A parabolic quantum dot with Rashba coupling in a magnetic field

An electron in the continuum plane has H = ½π² + 18r² + 2(σ_xπ_y − σ_yπ_x), with π = p + 1.75(−y, x) for a field B = 3.5, Pauli matrices σ and ħ = m = e = 1. Enclose E, the lowest level with J = L_z + σ_z/2 = −5/2.

Bounds, including intermediate ones, are rounded outwards (lower ones down, upper ones up). Relative gaps and percentages come from the printed numbers.

The Fock–Darwin frequencies are Ω = √(36 + 3.0625) = 6.25 and Ω ± B/2 = 8 and 4.5. With n₊ and n₋ circular quanta, L_z = n₊ − n₋ and the energy is 6.25 + 8n₊ + 4.5n₋. The coupling raises n₊ while turning ↑ to ↓, with the squared element (2·8)²(n₊ + 1)/6.25 = 40.96(n₊ + 1), and raises n₋ while turning ↓ to ↑, with 12.96(n₋ + 1). The sector is a chain with energies aᵢ and bonds bᵢ from i to i + 1:
i | n₊, n₋, spin | aᵢ | bᵢ²
0 | 0, 2, ↓ | 15.25 | 38.88
1 | 0, 3, ↑ | 19.75 | 40.96
2 | 1, 3, ↓ | 27.75 | 51.84
3 | 1, 4, ↑ | 32.25 | 81.92
4 | 2, 4, ↓ | 40.25 | 64.8
5 | 2, 5, ↑ | 44.75 | 122.88
6 | 3, 5, ↓ | 52.75 | 77.76
7 | 3, 6, ↑ | 57.25 | 163.84
8 | 4, 6, ↓ | 65.25 | 90.72
9 | 4, 7, ↑ | 69.75 | 204.8

Read as a gauge field, the coupling costs 4, and the diamagnetic inequality gives H ≥ 6 − 4 = 2. Completing a square on each mode instead leaves 6.25 − 5.12 for ↑ and 6.25 − 2.88 for ↓, so H ≥ 1.13.

Cutting the chain gives upper bounds. For lower bounds, Cauchy–Schwarz trades each bond b of the tail for shifts −w and −b²/w of its two sites. If the tail then stays above ε, there are at most as many levels below ε as negative pivots dᵢ = aᵢ − ε − bᵢ²/dᵢ₊₁.

Keep 4 sites, with w alternating between 3.3 and 2.1 from b₃ on. Site 4 becomes 40.25 − 2.1 − 81.92/3.3 ≥ 13.325, and site 5 becomes 44.75 − 3.3 − 64.8/2.1 ≥ 10.592. Every two sites these rise by 0.088 and 6.3. At ε = 9.851:
  d₃ = 22.399 − 3.3 ≈ 19.099
  d₂ = 17.899 − 51.84/19.099 ≈ 15.18472
  d₁ = 9.899 − 40.96/15.18472 ≈ 7.20155
  d₀ = 5.399 − 38.88/7.20155 ≈ 0.00016
With no negative pivots, E ≥ 9.851. The plain cut at ε = 9.879 has
  d₃ = 22.371
  d₂ = 17.871 − 51.84/22.371 ≈ 15.553714
  d₁ = 9.871 − 40.96/15.553714 ≈ 7.237545
  d₀ = 5.371 − 38.88/7.237545 ≈ −0.00099
With one negative pivot, E ≤ 9.879.

Keep 8 sites, with w alternating between 3.3 and 1.7 from b₇ on. Site 8 becomes 65.25 − 1.7 − 163.84/3.3 ≥ 13.90151515, and site 9 becomes 69.75 − 3.3 − 90.72/1.7 ≥ 13.08529411. Every two sites these rise by 0.088 and 4.9. At ε = 9.85508550:
  d₇ = 47.3949145 − 3.3 ≈ 44.09491
  d₆ = 42.8949145 − 77.76/44.09491 ≈ 41.131446
  d₅ = 34.8949145 − 122.88/41.131446 ≈ 31.907419
  d₄ = 30.3949145 − 64.8/31.907419 ≈ 28.3640389
  d₃ = 22.3949145 − 81.92/28.3640389 ≈ 19.50675036
  d₂ = 17.8949145 − 51.84/19.50675036 ≈ 15.23737293
  d₁ = 9.8949145 − 40.96/15.23737293 ≈ 7.206787079
  d₀ = 5.3949145 − 38.88/7.206787079 ≈ 0.000000015
With no negative pivots, E ≥ 9.85508550. The plain cut at ε = 9.85508606 has
  d₇ = 47.39491394
  d₆ = 42.89491394 − 77.76/47.394914 ≈ 41.254232
  d₅ = 34.89491394 − 122.88/41.254232 ≈ 31.9163104
  d₄ = 30.39491394 − 64.8/31.9163104 ≈ 28.36460407
  d₃ = 22.39491394 − 81.92/28.36460407 ≈ 19.506807348
  d₂ = 17.89491394 − 51.84/19.506807348 ≈ 15.2373801327
  d₁ = 9.89491394 − 40.96/15.2373801327 ≈ 7.2067877895
  d₀ = 5.39491394 − 38.88/7.2067877895 ≈ −0.000000013
With one negative pivot, E ≤ 9.85508606.

In exact arithmetic, with gaps relative to the oscillator energy 6.25:
sites | first w | lower | upper | relative gap | seconds
1 | 5.7 | 9.5 | 15.3 | 0.93 | 0.03
2 | 3.3 | 9.5 | 10.9 | 0.22 | 0.04
3 | 2.8 | 9.84 | 10.02 | 0.029 | 0.04
4 | 3.3 | 9.851 | 9.879 | 0.0045 | 0.04
5 | 2.1 | 9.8550 | 9.8569 | 3.0e-4 | 0.04
6 | 3.3 | 9.85506 | 9.85526 | 3.2e-5 | 0.04
8 | 3.3 | 9.85508550 | 9.85508606 | 9.0e-8 | 0.04

The eigenstate's weights on sites 0 to 7 are about 0.5261, 0.3938, 0.0695, 0.0095, 9.6e-4, 6.1e-5, 4.5e-6 and 1.8e-7 (uncertified). They give ⟨σ_z⟩ ≈ −0.193. Second-order perturbation theory from site 0 gives 15.25 − 38.88/4.5 ≈ 6.610, which is below the best lower bound by 52% of 6.25.

The lowest level at six values of J:
J | without the coupling | lower | upper
3/2 | 14.25 | 8.06754 | 8.06755
1/2 | 6.25 | 2.45178 | 2.45179
−1/2 | 6.25 | 3.34115 | 3.34116
−3/2 | 10.75 | 6.44302 | 6.44303
−5/2 | 15.25 | 9.85508 | 9.85509
−7/2 | 19.75 | 13.43059 | 13.43060
Of these, J = 1/2 is the lowest. Any other J has n₊ ≥ 2 or n₋ ≥ 4, so its quanta carry at least 16. Completing squares with a share 0.55 of that energy absorbs the coupling, and leaves at least 6.25 + 0.45·16 + min(−5.12/0.55, −2.88/0.55) ≥ 4.140, so J = 1/2 is the ground state.